Ground-state energy in 3 dimensions of matter with the Riesz repulsion 1/r⁵

Identical classical particles lie in 3 dimensions at mean density 1, with the pair energy v(r) = 1/r⁵. Bound e₀, the infimum of the energy per particle e over all periodic configurations, with any cell and any number of particles in it.

Bounds are rounded outwards (lower ones down, upper ones up). Gaps come from the printed bounds, and shares of the slack are rounded so that they add up.

The potential is a mixture of Gaussians, v = ∫ exp(−τr²) dμ with dμ = τ^(3/2) dτ/Γ(5/2). Each is positive and has a positive transform, so it contributes at least the larger of 0 and [(π/τ)^(3/2) − 1]/2. So split v at τ = π into the narrow part s = Γ(5/2, πr²)/(Γ(5/2) r⁵) and the wide part w, with ŵ(k) = ∫₀^π (π/τ)^(3/2) exp(−π²k²/τ) dμ. Poisson summation gives
e = b + ½ Σ n s(r) + ½ Σ m ŵ(k),
where n is the mean number of partners at distance r, m ≥ 0 is the Bragg intensity at |k| > 0 (1 for each reciprocal vector of a lattice), and transforms use exp(−2πik·x). Both sums are nonnegative, as in Onsager's argument, so e₀ ≥ b = [ŵ(0) − w(0)]/2 ≈ (13.15947 − 5.26379)/2, which rounds down to 3.94784.

Crystals, with both sums taken over all shells and their tails bounded:
crystal | first two r (n) | ½ Σ n s | first two k (m) | ½ Σ m ŵ | e, at most
fcc | 1.122 (12), 1.587 (6) | 0.5441 | 1.091 (8), 1.26 (6) | 0.2694 | 4.7614
ideal hcp | 1.122 (12), 1.587 (6) | 0.544144 | 1.029 (1.5), 1.091 (2) | 0.269621 | 4.7617
bcc | 1.091 (8), 1.26 (6) | 0.5566 | 1.122 (12), 1.587 (6) | 0.2669 | 4.7714
A15 | 1 (1.5), 1.118 (6) | 0.59416 | 1 (1.5), 1.118 (6) | 0.28117 | 4.8232
simple cubic | 1 (6), 1.414 (12) | 0.8689 | 1 (6), 1.414 (12) | 0.3720 | 5.1888
diamond | 0.866 (4), 1.414 (12) | 1.8871 | 0.866 (4), 1.414 (12) | 0.6445 | 6.4795

The sums can't both be small. For any radial Schwartz function g, Σ n g(r) − Σ m ĝ(k) = ĝ(0) − g(0), so g ≤ s and ĝ ≥ −ŵ give Cohn and Kumar's bound e₀ ≥ b + [ĝ(0) − g(0)]/2. One shell, the same in r and k, satisfies this identity for every cubic in x = πr² times e⁻ˣ if 8x² − 42x + 35 = 0 and n = m = eˣ/((4/3)x − 1). The larger root is x = 4.211, so r = 1.1578 and n = 14.61. A cubic can thus gain at most (14.61/2)(0.06463 + 0.03282), which rounds up to 0.712. With x = πr² and y = πk², the transform takes x, x², x³ times e⁻ˣ to 1.5 − y, 3.75 − 5y + y², 13.125 − 26.25y + 10.5y² − y³ times e⁻ʸ. So
g = (0.934 + 0.572x + 0.607x² − 0.131x³) e⁻ˣ has
ĝ = (2.348875 − 0.16825y − 0.7685y² + 0.131y³) e⁻ʸ.
Interval arithmetic proves both inequalities for this pair, which gains 0.7074375: e₀ ≥ 4.65.

Optimized polynomials, verified in the same way. Gaps are relative to the upper bound. The shells (uncertified) are the first with a weight over 0.001 in the relaxed optimum, the cheapest n, m ≥ 0 that obey Poisson's formula to that degree. No configuration need have them.
degree | r (n) | k (m) | lower bound | gap | seconds
3 | 1.158 (14.6) | 1.158 (14.6) | 4.659 | 2.2% | 0.07
7 | 1.144 (13.5), 1.918 (33.5) | 1.144 (13.5), 1.918 (33.5) | 4.6988 | 1.3% | 0.1
11 | 1.142 (13.4), 1.886 (27.8) | 1.142 (13.4), 1.886 (27.8) | 4.7020 | 1.2% | 0.1
19 | 1.142 (13.4), 1.871 (25) | 1.142 (13.4), 1.871 (25) | 4.7031 | 1.2% | 0.2
31 | 1.142 (13.4), 1.871 (24.9) | 1.142 (13.4), 1.871 (24.9) | 4.7032 | 1.2% | 0.3
So 4.7032 ≤ e₀ ≤ 4.7614.

On the fcc crystal, the slack n (s − g)/2 or m (ŵ + ĝ)/2 of the last g is shared as 6.4% at r = 1.122, 28.0% at r = 1.587, 1.1% at r = 1.944, 23.8% at k = 1.091, 36.2% at k = 1.26, 2.5% at k = 1.782 and 2.0% farther out.

With the g of degree 31, Σ n (s − g) is at most twice the gap of 0.0582 in any configuration at least as good as the best crystal here. For r ≤ 0.9, s − g ≥ 0.32, so a particle averages at most 0.37 partners there, where an ideal gas has 3.1.